Barta's bound for the XXZ model on a 12-site fragment of the triangular lattice

For 12 spins 1/2, H = Σ (−SᵢˣSⱼˣ − SᵢʸSⱼʸ + 2 SᵢᶻSⱼᶻ) over 15 bonds: 1–2, 2–5, 2–6, 3–8, 3–9, 4–5, 4–10, 5–6, 5–10, 6–7, 7–8, 7–11, 8–9, 8–11, 11–12. Bound the lowest energy E with total Sᶻ = 0, and the step from E to the lowest energy with Sᶻ = 1.

Bounds are rounded outwards (lower ones down, upper ones up) unless marked “about”, and the stars' minima are rounded down. Errors and the step's range come from the printed bounds.

Every exchange element is −1/2, though the graph has odd loops, so E ≥ min Hψ/ψ for any ψ > 0 on the 924 configurations with 6 spins down. If a counts antiparallel bonds, ψ = 1 has Hψ/ψ = 7.5 − 1.5a. As a is at most 11 and averages 15×2×6×6/(12×11) = 90/11, −9 ≤ E ≤ −4.772.

Take ψ = tᵃ with t = 1.41. Exchanging an antiparallel bond's spins adds −½t^(the change in a) to the diagonal energy. The worst configuration at each a:
a | configurations | down spins of the worst | Hψ/ψ
11 | 82 | {1,3,4,5,7,11} | −3.5 − ½(5 + 4t⁻¹ + 2t⁻²) ≥ −7.922
10 | 142 | {2,3,4,5,8,11} | −2.5 − ½(2t + 8) ≥ −7.910
9 | 206 | {1,4,5,7,8,11} | −1.5 − ½(4t² + 2 + 2t⁻¹ + t⁻²) ≥ −7.437
8 | 202 | {1,3,4,7,8,10} | −0.5 − ½(4t² + t + 3) ≥ −6.682
7 | 128 | {1,4,7,8,10,11} | 0.5 − ½(t⁴ + 6t²) ≥ −7.441
6 | 90 | {2…6,9} | 1.5 − ½(t⁴ + 4t² + 1) ≥ −4.953
5 | 48 | {1,2,3,5,6,9} | 2.5 − ½(t⁴ + 4t²) ≥ −3.453
4 | 18 | {3,4,5,8,9,10} | 3.5 − ½(4t³) ≥ −2.107
3 | 6 | {1,3,7,8,9,11} | 4.5 − ½(t⁴ + 2t²) ≥ 0.535
1 | 2 | {1,2,4,5,6,10} | 6.5 − ½(t⁴) ≥ 4.523
So E ≥ −7.922. Raising t worsens the row a = 10, and lowering it a = 11. Numerically, those values of a hold 28% and 58% of the true state's weight.

For comparison, a star of d bonds with Sᶻ = m has its lowest level at −Δ/4 − ½√((d+1)²/4 + (Δ² − 1)m²) if |m| ≤ (d − 1)/2, where Δ = 2 is the zz coupling. Its polarized states, at Δd/4, lie higher. H is half the sum of the stars of 1, 2, 3 and 4 bonds around every site, with the minima −0.5 − 2/4, −0.5 − ½√(1.5² + 3×0.5²), −0.5 − ½√(2² + 3×1²) and −0.5 − ½√(2.5² + 3×1.5²), so E ≥ ½(−2×1 − 4×1.367 − 4×1.823 − 2×2.303) = −9.683.

The eigenvector certifies −7.20449 ≤ E ≤ −7.20448. Barta's and Rayleigh's bounds, each optimized, with parameters counted after symmetry and errors relative to that upper end:
  tᵃ (1 parameter): −7.915 (9.9%) and −6.962 (3.4%)
  a factor per bond (7 parameters): −7.526 (4.5%) and −7.120 (1.2%)
  + pairs at distance 2 (13 parameters): −7.368 (2.3%) and −7.183 (0.30%)
  + all pairs (21 parameters): −7.275 (0.98%) and −7.2028 (0.023%)
Rayleigh's best t is about 1.867, and at its unrounded value Barta's bound is about −16.0.

With 5 spins down, such functions give [−7.104, −6.9736]. So by them alone the step lies between −7.104 + 7.2028 = 0.0988 and −6.9736 + 7.275 = 0.3014. That sector's eigenvector certifies [−6.97566, −6.97565], and the two eigenvectors narrow the difference to [0.22882, 0.22884].